CO₃²⁹⁺ as a butterfly: a lower bound from the local energy, built term by term

An electron moves around these fixed nuclei, with positions (x, y, z) in bohr:
  1: charge 6 at (0, 0.094, −0.042)
  2: charge 8 at (0, −0.066, −0.042)
  3: charge 8 at (0.12, 0.014, 0.03)
  4: charge 8 at (−0.12, 0.014, 0.03)
E is the ground-state energy. In atomic units, without the constant repulsion between the nuclei, H = −∇²/2 + V, where V is the sum over the nuclei of −(charge)/(distance from the nucleus). Write Δ for ∇².
A variational calculation with many Gaussians gives E ≈ −176.0 (computed). The task is to prove a lower bound without a basis set.

Terms that are alike share a coefficient, and are written as sums:
  Σ is over all the nuclei
  Σ_A is over nucleus 1
  Σ_B is over nucleus 2
  Σ_C is over nuclei 3 and 4
  Σ_K is over the pair (1, 2), 0.16 apart
  Σ_L is over the pairs (1, 3) and (1, 4), 0.16 apart
  Σ_M is over the pairs (2, 3) and (2, 4), 0.16 apart
  Σ_T is over the triples (1, 2, 3) and (1, 2, 4)
Inside a sum, a, b and d are the electron's distances from the first, second and third nucleus. So |∇a| = 1 and Δa = 2/a, and c = ∇a·∇b is the cosine of the angle between the directions to the two nuclei. Also r² = x² + y² + z².

The local energy of φ = exp(−S) is
  W = Hφ/φ = V + ΔS/2 − |∇S|²/2.
For any state ψ, integration by parts gives ⟨ψ|H − W|ψ⟩ = ∫|∇ψ − ψ∇φ/φ|²/2 ≥ 0, so E ≥ inf W (Barta's inequality). Here S must be finite inside the region. It may have cusps, but no kink across a surface, which would add a delta function to W. W is concave in the coefficients of S, so optimizing them is a convex problem with one constraint for each configuration, and only a few constraints are active. Adding a multiple of f to S changes W at the rate Δf/2 − ∇S·∇f. It can raise the best bound by at most its coefficient times the sum of these rates, weighted by the active constraints' Lagrange multipliers. Limits are for ε → 0⁺. Where W diverges, the constraint is that its leading coefficient is not negative, and the rates are those of that coefficient. The rates use the printed coefficients. Multipliers and optimized values are only computed. The multipliers add up to 1, apart from those where W diverges, and negligible ones are left out. “Proved” means that W ≥ the bound was verified for all configurations by interval arithmetic on boxes, with 1/r as a coordinate far away, and with each pole bounded through its coefficient. Proved bounds are rounded down, and the gaps and their percentages come from the bounds and E as printed.

Start with S = α Σ_A(a) + β Σ_B(a) + γ Σ_C(a), a product of orbitals on all the nuclei. W's poles at the nuclei must not be negative, so α ≥ 6, β ≥ 8 and γ ≥ 8. But far away all the ∇a are parallel, so |∇S|² tends to at least 900, and the best bound is only −450. S needs each cusp only near its own nucleus.

Each new term comes from a scan of simple ones, with additive constants sized from the variational calculation. Every candidate in turn is added, with all the coefficients roughly optimized, and one is picked by how close its bound comes to the computed E, with a penalty for a long formula. The other candidates shown are sampled afterwards, favouring those that gain, but leaving out any that beat it or nearly tie. Pairs of the candidates shown are tried too, though some may be skipped. A pair is kept only if it looks clearly better than those tried that include the term picked and have no tiny coefficient. The search also tries dropping a term that it added earlier, or changing any additive constant in it. These tries are reported only when they are adopted.

Round 1. About 290 candidates are tried for a term δf, including these:
  f = Σ_A(1/(0.005 + a²)), Δf = Σ_A(8a²/(0.005 + a²)³ − 6/(0.005 + a²)²).
  f = Σ_T(1/(a + b + d)).
  f = x²y²/(0.01 + r²)³, Δf = 2x²/(0.01 + r²)³ + 2y²/(0.01 + r²)³ − 66x²y²/(0.01 + r²)⁴ + 48r²x²y²/(0.01 + r²)⁵.
  f = ln(Σ_A(exp(−15a)) + 0.7 Σ_B(exp(−15a)) + Σ_C(exp(−15a))).
  f = Σ_M((a − b)³), Δf = Σ_M(−6a²/b + 30a + 6b²/a − 30b − 12ac + 12bc).
  f = ln(Σ(exp(−10a))), for which, with m for the sum, ∇m = Σ((−10 exp(−10a))∇a), Δm = Σ((100 − 20/a) exp(−10a)) and Δf = Δm/m − |∇m|²/m².
With all the coefficients optimized again:
  f | best δ | bound
  Σ_A(1/(0.005 + a²)) | no gain (meaning under about 1% of what is left to gain)
  Σ_T(1/(a + b + d)) | −0.13 | −359
  x²y²/(0.01 + r²)³ | no gain
  ln(Σ_A(exp(−15a)) + 0.7 Σ_B(exp(−15a)) + Σ_C(exp(−15a))) | −0.47 | −186
  Σ_M((a − b)³) | no gain
  ln(Σ(exp(−10a))) | −1.0 | −182
Keep ln(Σ(exp(−10a))), so that S = α Σ_A(a) + β Σ_B(a) + γ Σ_C(a) + δ ln(Σ(exp(−10a))).
With δ = −1.02, γ = 1.42, β = 2.2 and α = 0.9, E ≥ −182.6 is proved, which leaves a gap of 6.6 to the computed E.
At the optimum, the active constraints are:
  (1) (0.059, −0.016, −0.087), 0.089 from nucleus 2: multiplier 0.65
  (2) (0.152, 0.032, 0.035), 0.037 from nucleus 3: multiplier 0.2
  (3) (0, 0.03, 0.06), 0.12 from nuclei 1, 3 and 4: multiplier 0.15

Round 2. About 240 candidates are tried for a term ηf, including these:
  f = Σ_A(a²/(0.3 + a)), Δf = Σ_A(6/(0.3 + a) − 6a/(0.3 + a)² + 2a²/(0.3 + a)³).
  f = Σ_M(a/(0.3 + b)), Δf = Σ_M(2/(a(0.3 + b)) − 2a/(b(0.3 + b)²) − 2c/(0.3 + b)² + 2a/(0.3 + b)³).
  f = x²y²/(1/200 + r²)², Δf = 2x²/(1/200 + r²)² + 2y²/(1/200 + r²)² − 44x²y²/(1/200 + r²)³ + 24r²x²y²/(1/200 + r²)⁴.
  f = Σ_A(a²/(0.03 + a)), Δf = Σ_A(6/(0.03 + a) − 6a/(0.03 + a)² + 2a²/(0.03 + a)³).
With all the coefficients optimized again:
  f | rates at (1), (2), (3) | weighted sum | best η | bound
  Σ_A(a²/(0.3 + a)) | 1.8, −2.8, 2.4 | 0.97 | 2.1 | −180.7
  Σ_M(a/(0.3 + b)) | 13, −64, −9.8 | −5.8 | −0.39 | −181.0
  x²y²/(1/200 + r²)² | 11, 11, 10 | 11 | 0.021 | −182.3
  Σ_A(a²/(0.03 + a)) | 1.43, −5.68, 2.63 | 0.19 | 1.3 | −182.3
Keep Σ_A(a²/(0.3 + a)), so that S = α Σ_A(a) + β Σ_B(a) + γ Σ_C(a) + δ ln(Σ(exp(−10a))) + η Σ_A(a²/(0.3 + a)).
With η = 2, δ = −1.03, γ = 1.45, β = 2.2 and α = −0.3, E ≥ −181 is proved, which leaves a gap of 5.0.
At the optimum, the active constraints are:
  (1) (0, 0.036, 0.018), 0.083 from nucleus 1: multiplier 0.34
  (2) (0, −0.13, −0.06), 0.066 from nucleus 2: multiplier 0.27
  (3) (0.162, 0.031, 0.038), 0.046 from nucleus 3: multiplier 0.2
  (4) (0.046, −0.006, −0.086), 0.087 from nucleus 2: multiplier 0.19

Round 3. About 230 candidates are tried for a term ζf, including these:
  f = Σ_A(1/(0.005 + a²)).
  f = z²/(0.05 + r²), Δf = 2/(0.05 + r²) − 14z²/(0.05 + r²)² + 8r²z²/(0.05 + r²)³.
  f = Σ_K((a − b)²/(a + b)²), Δf = Σ_K(4(a − b)/(a(a + b)²) − 4(a − b)/(b(a + b)²) + 4(1 − c)/(a + b)² − 4(a − b)²/(a(a + b)³) − 4(a − b)²/(b(a + b)³) + 12(1 + c)(a − b)²/(a + b)⁴).
  f = Σ_M(ln(a + b)), Δf = Σ_M(2/(a(a + b)) + 2/(b(a + b)) − 2(1 + c)/(a + b)²).
  f = Σ_B(√(0.01 + a²)), Δf = Σ_B(3/√(0.01 + a²) − a²/((0.01 + a²)√(0.01 + a²))).
  f = ln(Σ(1/(0.2 + a))), for which, with m for the sum, ∇m = Σ((−1/(0.2 + a)²)∇a), Δm = Σ(2/(0.2 + a)³ − 2/(a(0.2 + a)²)) and Δf = Δm/m − |∇m|²/m².
With all the coefficients optimized again:
  f | rates at (1), (2), (3), (4) | weighted sum | best ζ | bound
  Σ_A(1/(0.005 + a²)) | −3200, 2300, 3100, 3000 | 720 | 0.00016 | −180.7
  z²/(0.05 + r²) | 16, 4.6, 8.8, −18 | 5.0 | no gain
  Σ_K((a − b)²/(a + b)²) | 48, 25, 3.8, 56 | 34 | 0.0079 | −180.6
  Σ_M(ln(a + b)) | 62, −100, −97, −12 | −28 | −0.042 | −180.1
  Σ_B(√(0.01 + a²)) | 4.4, 2.8, −8.6, 4.8 | 1.4 | 0.90 | −180.1
  ln(Σ(1/(0.2 + a))) | −15.5, 18.4, 10.4, 1.03 | 2.0 | 0.66 | −179.6
Keep ln(Σ(1/(0.2 + a))), so that S = α Σ_A(a) + β Σ_B(a) + γ Σ_C(a) + δ ln(Σ(exp(−10a))) + η Σ_A(a²/(0.3 + a)) + ζ ln(Σ(1/(0.2 + a))).
With ζ = 0.66, η = 1.5, δ = −1.13, γ = 1.72, β = 2.5 and α = 0.2, E ≥ −179.8 is proved, which leaves a gap of 3.8.
At the optimum, the active constraints are:
  (1) (0.06, −0.007, −0.084), 0.094 from nucleus 2: multiplier 0.551
  (2) (0, −0.13, 0.07), 0.13 from nucleus 2: multiplier 0.24
  (3) (0, 0.03, 0.02), 0.089 from nucleus 1: multiplier 0.11
  (4) (0.138, 0.022, 0.034), 0.020 from nucleus 3: multiplier 0.09
  (5) (1/ε, 0.1/ε, 0.1/ε), far away: multiplier 0.009
  (6) (ε, 0.094, −0.042), on nucleus 1: εW → α − 6.25δ − 1.88ζ − 6 (to three digits), multiplier 0.59

Round 4. About 220 candidates are tried for a term κf, including these:
  f = Σ_B(√(0.01 + a²)).
  f = ln(Σ_A(exp(−15a)) + 0.5 Σ_B(exp(−15a)) + Σ_C(exp(−15a))).
  f = ln(Σ_A(exp(−15a)) + 2 Σ_B(exp(−15a)) + Σ_C(exp(−15a))).
  f = Σ_L(a/(a + b)), Δf = Σ_L(2/(a(a + b)) − 2(2 + c)/(a + b)² − 2a/(b(a + b)²) + 4a(1 + c)/(a + b)³).
  f = Σ_A(√(0.005 + a²)), Δf = Σ_A(3/√(0.005 + a²) − a²/((0.005 + a²)√(0.005 + a²))).
  f = ln(0.2 Σ_A(exp(−6a)) + Σ_B(exp(−6a)) + Σ_C(exp(−6a))).
  f = z/(0.05 + r²), Δf = 8r²z/(0.05 + r²)³ − 10z/(0.05 + r²)².
With all the coefficients optimized again:
  f | rates at (1), (2), (3), (4), (5), (6) | weighted sum | best κ | bound
  Σ_B(√(0.01 + a²)) | 4.0, −2.9, 4.7, −7.2, −19, 0 | 1.2 | 0.44 | −179.2
  ln(Σ_A(exp(−15a)) + 0.5 Σ_B(exp(−15a)) + Σ_C(exp(−15a))) | 39, 120, −24, −420, 280, −12 | 5.3 | 0.13 | −179.1
  ln(Σ_A(exp(−15a)) + 2 Σ_B(exp(−15a)) + Σ_C(exp(−15a))) | 23.5, 104, −14.2, −363, 284, −11.0 | −0.26 | no gain
  Σ_L(a/(a + b)) | 4.83, −4.12, 14.1, −129, 0, 12.4 | −1.1 | no gain
  Σ_A(√(0.005 + a²)) | 2.8, −9.3, 9.3, −4.7, −19, 0 | −0.26 | no gain
  ln(0.2 Σ_A(exp(−6a)) + Σ_B(exp(−6a)) + Σ_C(exp(−6a))) | 2.2, 38, −27, −99, 110, −0.89 | −1.1 | −0.40 | −179.4
  z/(0.05 + r²) | 190, −110, −120, −56, 0, 0 | 60 | 0.0095 | −179.2
Keep ln(Σ_A(exp(−15a)) + 0.5 Σ_B(exp(−15a)) + Σ_C(exp(−15a))), so that S = α Σ_A(a) + β Σ_B(a) + γ Σ_C(a) + δ ln(Σ(exp(−10a))) + η Σ_A(a²/(0.3 + a)) + ζ ln(Σ(1/(0.2 + a))) + κ ln(Σ_A(exp(−15a)) + 0.5 Σ_B(exp(−15a)) + Σ_C(exp(−15a))).
With κ = 0.13, ζ = 0.67, η = 1.5, δ = −1.4, γ = 1.61, β = 1.99 and α = 0.16, E ≥ −179.3 is proved, which leaves a gap of 3.3.
At the optimum, the active constraints are:
  (1) (0.106, −0.022, −0.076), 0.11 from nucleus 3: multiplier 0.53
  (2) (0, 0.02, −0.03), 0.075 from nucleus 1: multiplier 0.23
  (3) (0.144, 0.021, 0.031), 0.025 from nucleus 3: multiplier 0.12
  (4) (0, −0.14, 0.06), 0.13 from nucleus 2: multiplier 0.11
  (5) (1/ε, −0.1/ε, 0), far away: multiplier 0.01

Round 5. About 210 candidates are tried for a term νf, including these:
  f = Σ_C(1/(0.01 + a²)), Δf = Σ_C(8a²/(0.01 + a²)³ − 6/(0.01 + a²)²).
  f = Σ_K((a − b)²), Δf = Σ_K(12 − 4a/b − 4b/a − 4c).
  f = Σ_K(ln(0.05 + (a − b)²)), Δf = Σ_K(4(a − b)/(a(0.05 + (a − b)²)) − 4(a − b)/(b(0.05 + (a − b)²)) + 4(1 − c)/(0.05 + (a − b)²) + 8(a − b)²(c − 1)/(0.05 + (a − b)²)²).
  f = Σ_C(1/(0.005 + a²)), Δf = Σ_C(8a²/(0.005 + a²)³ − 6/(0.005 + a²)²).
  f = Σ_L(1/(0.05 + ab)), Δf = Σ_L(−2a/(b(0.05 + ab)²) − 2b/(a(0.05 + ab)²) − 2c/(0.05 + ab)² + 2a²/(0.05 + ab)³ + 2b²/(0.05 + ab)³ + 4abc/(0.05 + ab)³).
With all the coefficients optimized again:
  f | rates at (1), (2), (3), (4), (5) | weighted sum | best ν | bound
  Σ_C(1/(0.01 + a²)) | 2830, −519, −16600, 3630, 0 | −210 | no gain
  Σ_K((a − b)²) | 1.1, 3.8, 0.76, −0.98, 0 | 1.4 | 0.84 | −178.4
  Σ_K(ln(0.05 + (a − b)²)) | 19, 75, 15, −17, 0 | 27 | 0.048 | −178.3
  Σ_C(1/(0.005 + a²)) | 6100, 1300, −56000, 4900, 0 | −2600 | −0.000014 | −179.1
  Σ_L(1/(0.05 + ab)) | 441, −1150, −948, 884, 0 | −47 | −0.0046 | −179.0
Keep Σ_K(ln(0.05 + (a − b)²)), so that S = α Σ_A(a) + β Σ_B(a) + γ Σ_C(a) + δ ln(Σ(exp(−10a))) + η Σ_A(a²/(0.3 + a)) + ζ ln(Σ(1/(0.2 + a))) + κ ln(Σ_A(exp(−15a)) + 0.5 Σ_B(exp(−15a)) + Σ_C(exp(−15a))) + ν Σ_K(ln(0.05 + (a − b)²)).
With ν = 0.05, κ = 0.17, ζ = 0.8, η = 0.7, δ = −1.516, γ = 1.6, β = 1.98 and α = 0.38, E ≥ −178.5 is proved, which leaves a gap of 2.5.
At the optimum, the active constraints are:
  (1) (0.115, −0.03, −0.062), 0.10 from nucleus 3: multiplier 0.5
  (2) (0, 0.06, 0.02), 0.071 from nucleus 1: multiplier 0.29
  (3) (0, −0.109, −0.074), 0.054 from nucleus 2: multiplier 0.16
  (4) (0.13, 0.06, 0), 0.056 from nucleus 3: multiplier 0.03
  (5) (1/ε, 0.1/ε, 0.1/ε), far away: multiplier 0.02
  (6) (0.12 + ε, 0.014, 0.03), on nucleus 3: εW → γ − 6.71δ − 1.95ζ − 12.9κ − 8 (to three digits), multiplier 1.6

Round 6. About 180 candidates are tried for a term τf, including these:
  f = z²/(1/200 + r²), Δf = 2/(1/200 + r²) − 14z²/(1/200 + r²)² + 8r²z²/(1/200 + r²)³.
  f = Σ_M(ln(a² + b²)), Δf = Σ_M(12/(a² + b²) − 4a²/(a² + b²)² − 4b²/(a² + b²)² − 8abc/(a² + b²)²).
  f = Σ_M(ln(a + b)).
  f = z²/(0.01 + r²)², Δf = 2/(0.01 + r²)² − 28z²/(0.01 + r²)³ + 24r²z²/(0.01 + r²)⁴.
  f = 1/Σ(a), for which, with m for the sum, ∇m = Σ((1)∇a), Δm = Σ(2/a) and Δf = 2|∇m|²/m³ − Δm/m².
  f = Σ_M(1/(a + b)), Δf = Σ_M(−2/(a(a + b)²) − 2/(b(a + b)²) + 4(1 + c)/(a + b)³).
  f = Σ_T(abd/(a + b + d)³).
With all the coefficients optimized again:
  f | rates at (1), (2), (3), (4), (5), (6) | weighted sum | best τ | bound
  z²/(1/200 + r²) | 0.66, 67, −9.6, 39, 0, 0 | 19 | 0.0064 | −178.24
  Σ_M(ln(a² + b²)) | −50, 76, −150, −120, 0, 0 | −31 | −0.0075 | −178.18
  Σ_M(ln(a + b)) | −45, 20, −79, −52, 0, 6.2 | −21 | −0.041 | −177.67
  z²/(0.01 + r²)² | 180, 2800, 92, 1100, 0, 0 | 950 | 0.00011 | −178.25
  1/Σ(a) | 56, −93, 85, 43, 0, −3.2 | 11 | 0.020 | −178.18
  Σ_M(1/(a + b)) | 260, 57, 530, 280, 0, −38 | 180 | 0.0043 | −177.78
  Σ_T(abd/(a + b + d)³) | −1.8, −2.8, −1.2, −0.39, 0, 0.78 | −0.67 | −0.061 | −178.29
Keep Σ_M(ln(a + b)), so that S = α Σ_A(a) + β Σ_B(a) + γ Σ_C(a) + δ ln(Σ(exp(−10a))) + η Σ_A(a²/(0.3 + a)) + ζ ln(Σ(1/(0.2 + a))) + κ ln(Σ_A(exp(−15a)) + 0.5 Σ_B(exp(−15a)) + Σ_C(exp(−15a))) + ν Σ_K(ln(0.05 + (a − b)²)) + τ Σ_M(ln(a + b)).
With τ = −0.04, ν = 0.05, κ = 0.15, ζ = 0.54, η = 1.2, δ = −1.438, γ = 1.6, β = 2.203 and α = 0.12, E ≥ −177.72 is proved, which leaves a gap of 1.7.

In all, S = 0.12 Σ_A(a) + 2.203 Σ_B(a) + 1.6 Σ_C(a) − 1.438 ln(Σ(exp(−10a))) + 1.2 Σ_A(a²/(0.3 + a)) + 0.54 ln(Σ(1/(0.2 + a))) + 0.15 ln(Σ_A(exp(−15a)) + 0.5 Σ_B(exp(−15a)) + Σ_C(exp(−15a))) + 0.05 Σ_K(ln(0.05 + (a − b)²)) − 0.04 Σ_M(ln(a + b))
gives E ≥ −177.72. The gap is 0.98% of the binding energy, −E.